Squares of differential operators for a quartic dispersion

(a) On the line, with p = −i d/dx, let H = p⁴ + 2px²p − 3p² + 3x⁴ + 3x². Enclose E₀, the infimum of ⟨H⟩.
(b) As in (a), with H = p⁴ + 2px²p − 3p² + 3x⁴ + 4x².
(c) As in (a), with H = p⁴ + 2px²p − 3p² + 3x⁴ + 6x².

Bounds are rounded outwards (lower ones down, upper ones up). Gaps and percentages come from the rounded numbers as printed.

(a) H is real, so take ψ real. Products are reduced by parts: ∫fψψ′ = −½∫f′ψ², ∫fψ′ψ″ = −½∫f′ψ′² and ∫fψψ″ = ∫(½f″ψ² − fψ′²).

The squares
  ‖ψ″ − x²ψ + (9/5)ψ‖² = ⟨p⁴ + 2px²p − (18/5)p² + x⁴ − (18/5)x² + 31/25⟩
  2‖x²ψ − (1/10)ψ‖² = ⟨2x⁴ − (2/5)x² + 1/50⟩
  (3/5)‖ψ′ + (10/3)xψ‖² = ⟨(3/5)p² + (20/3)x² − 2⟩
  (1/3)‖xψ‖² = ⟨(1/3)x²⟩
add up to ⟨H − 37/50⟩, so E₀ ≥ 37/50 = 0.74.

Mixing xψ′ into the squares does better:
  ‖ψ″ + (17/10)x²ψ + (23/10)xψ′ + (17/10)ψ‖² = ⟨p⁴ + (189/100)px²p − (57/10)p² + (289/100)x⁴ − (119/20)x² + 119/50⟩
  (11/100)‖x²ψ + (9/11)xψ′ − (4/11)ψ‖² = ⟨(81/1100)px²p + (11/100)x⁴ − (7/20)x² + 13/275⟩
  (2/55)‖xψ′ + (5/8)ψ‖² = ⟨(2/55)px²p − 3/352⟩
  (27/10)‖ψ′ + (50/27)xψ‖² = ⟨(27/10)p² + (250/27)x² − 5⟩
  (11/270)‖xψ‖² = ⟨(11/270)x²⟩
These add up to ⟨H − 413/160⟩, so E₀ ≥ 413/160 > 2.581.

The state e^(−x²) has ⟨p⁴⟩ = 3, ⟨px²p⟩ = 3/4, ⟨p²⟩ = 1, ⟨x⁴⟩ = 3/16 and ⟨x²⟩ = 1/4, so E₀ ≤ 3 + 3/2 − 3 + 9/16 + 3/4 = 45/16 < 2.813.

The state (1 − x²/6)e^(−2x²/3) has ⟨p⁴⟩ = 1484/681, ⟨px²p⟩ = 705/908, ⟨p²⟩ = 590/681, ⟨x⁴⟩ = 3537/14528 and ⟨x²⟩ = 525/1816, so E₀ ≤ 1484/681 + 705/454 − 590/227 + 10611/14528 + 1575/1816 < 2.731.

So 2.581 ≤ E₀ ≤ 2.731, a gap of 3.8% of the height above the least value of H's Weyl symbol (3.95). Numerically (uncertified) E₀ ≈ 2.6950. On the same scale the lower bounds 0.740 and 2.581 miss it by 49% and 2.9%, and the upper bounds 2.813 and 2.731 by 3.0% and 0.91%.

(b) The squares
  ‖ψ″ − x²ψ + (11/6)ψ‖² = ⟨p⁴ + 2px²p − (11/3)p² + x⁴ − (11/3)x² + 49/36⟩
  2‖x²ψ − (1/6)ψ‖² = ⟨2x⁴ − (2/3)x² + 1/18⟩
  (2/3)‖ψ′ + (7/2)xψ‖² = ⟨(2/3)p² + (49/6)x² − 7/3⟩
  (1/6)‖xψ‖² = ⟨(1/6)x²⟩
add up to ⟨H − 11/12⟩, so E₀ ≥ 11/12 > 0.916.

Mixing xψ′ into the squares does better:
  ‖ψ″ + (17/10)x²ψ + (23/10)xψ′ + (17/10)ψ‖² = ⟨p⁴ + (189/100)px²p − (57/10)p² + (289/100)x⁴ − (119/20)x² + 119/50⟩
  (11/100)‖x²ψ + (9/11)xψ′ + (1/11)ψ‖² = ⟨(81/1100)px²p + (11/100)x⁴ − (1/4)x² − 2/275⟩
  (2/55)‖xψ′ − (1/2)ψ‖² = ⟨(2/55)px²p + 3/110⟩
  (27/10)‖ψ′ + (52/27)xψ‖² = ⟨(27/10)p² + (1352/135)x² − 26/5⟩
  (5/27)‖xψ‖² = ⟨(5/27)x²⟩
These add up to ⟨H − 14/5⟩, so E₀ ≥ 14/5 = 2.8.

The state e^(−x²) has ⟨p⁴⟩ = 3, ⟨px²p⟩ = 3/4, ⟨p²⟩ = 1, ⟨x⁴⟩ = 3/16 and ⟨x²⟩ = 1/4, so E₀ ≤ 3 + 3/2 − 3 + 9/16 + 1 = 49/16 < 3.063.

The state (1 − x²/4)e^(−5x²/8) has ⟨p⁴⟩ = 13425/5312, ⟨px²p⟩ = 273/332, ⟨p²⟩ = 635/664, ⟨x⁴⟩ = 84/415 and ⟨x²⟩ = 22/83, so E₀ ≤ 13425/5312 + 273/166 − 1905/664 + 252/415 + 88/83 = 78893/26560 < 2.971.

So 2.800 ≤ E₀ ≤ 2.971, a gap of 4.1% of the height above the least value of H's Weyl symbol (4.21). Numerically (uncertified) E₀ ≈ 2.9623. On the same scale the lower bounds 0.916 and 2.800 miss it by 49% and 3.9%, and the upper bounds 3.063 and 2.971 by 2.4% and 0.21%.

(c) The squares
  ‖ψ″ − x²ψ + (23/12)ψ‖² = ⟨p⁴ + 2px²p − (23/6)p² + x⁴ − (23/6)x² + 241/144⟩
  2‖x²ψ − (1/8)ψ‖² = ⟨2x⁴ − (1/2)x² + 1/32⟩
  (5/6)‖ψ′ + (7/2)xψ‖² = ⟨(5/6)p² + (245/24)x² − 35/12⟩
  (1/8)‖xψ‖² = ⟨(1/8)x²⟩
add up to ⟨H − 349/288⟩, so E₀ ≥ 349/288 > 1.211.

Mixing xψ′ into the squares does better:
  ‖ψ″ + (17/10)x²ψ + (23/10)xψ′ + (9/5)ψ‖² = ⟨p⁴ + (189/100)px²p − (59/10)p² + (289/100)x⁴ − (561/100)x² + 5/2⟩
  (11/100)‖x²ψ + (9/11)xψ′ + (4/11)ψ‖² = ⟨(81/1100)px²p + (11/100)x⁴ − (19/100)x² − 1/55⟩
  (2/55)‖xψ′ + (3/4)ψ‖² = ⟨(2/55)px²p − 3/440⟩
  (29/10)‖ψ′ + 2xψ‖² = ⟨(29/10)p² + (58/5)x² − 29/5⟩
  (1/5)‖xψ‖² = ⟨(1/5)x²⟩
These add up to ⟨H − 133/40⟩, so E₀ ≥ 133/40 = 3.325.

The state e^(−x²) has ⟨p⁴⟩ = 3, ⟨px²p⟩ = 3/4, ⟨p²⟩ = 1, ⟨x⁴⟩ = 3/16 and ⟨x²⟩ = 1/4, so E₀ ≤ 3 + 3/2 − 3 + 9/16 + 3/2 = 57/16 < 3.563.

So 3.325 ≤ E₀ ≤ 3.563, a gap of 5.0% of the height above the least value of H's Weyl symbol (4.73). Numerically (uncertified) E₀ ≈ 3.4777. On the same scale the lower bounds 1.211 and 3.325 miss it by 48% and 3.2%, and the upper by 1.8%.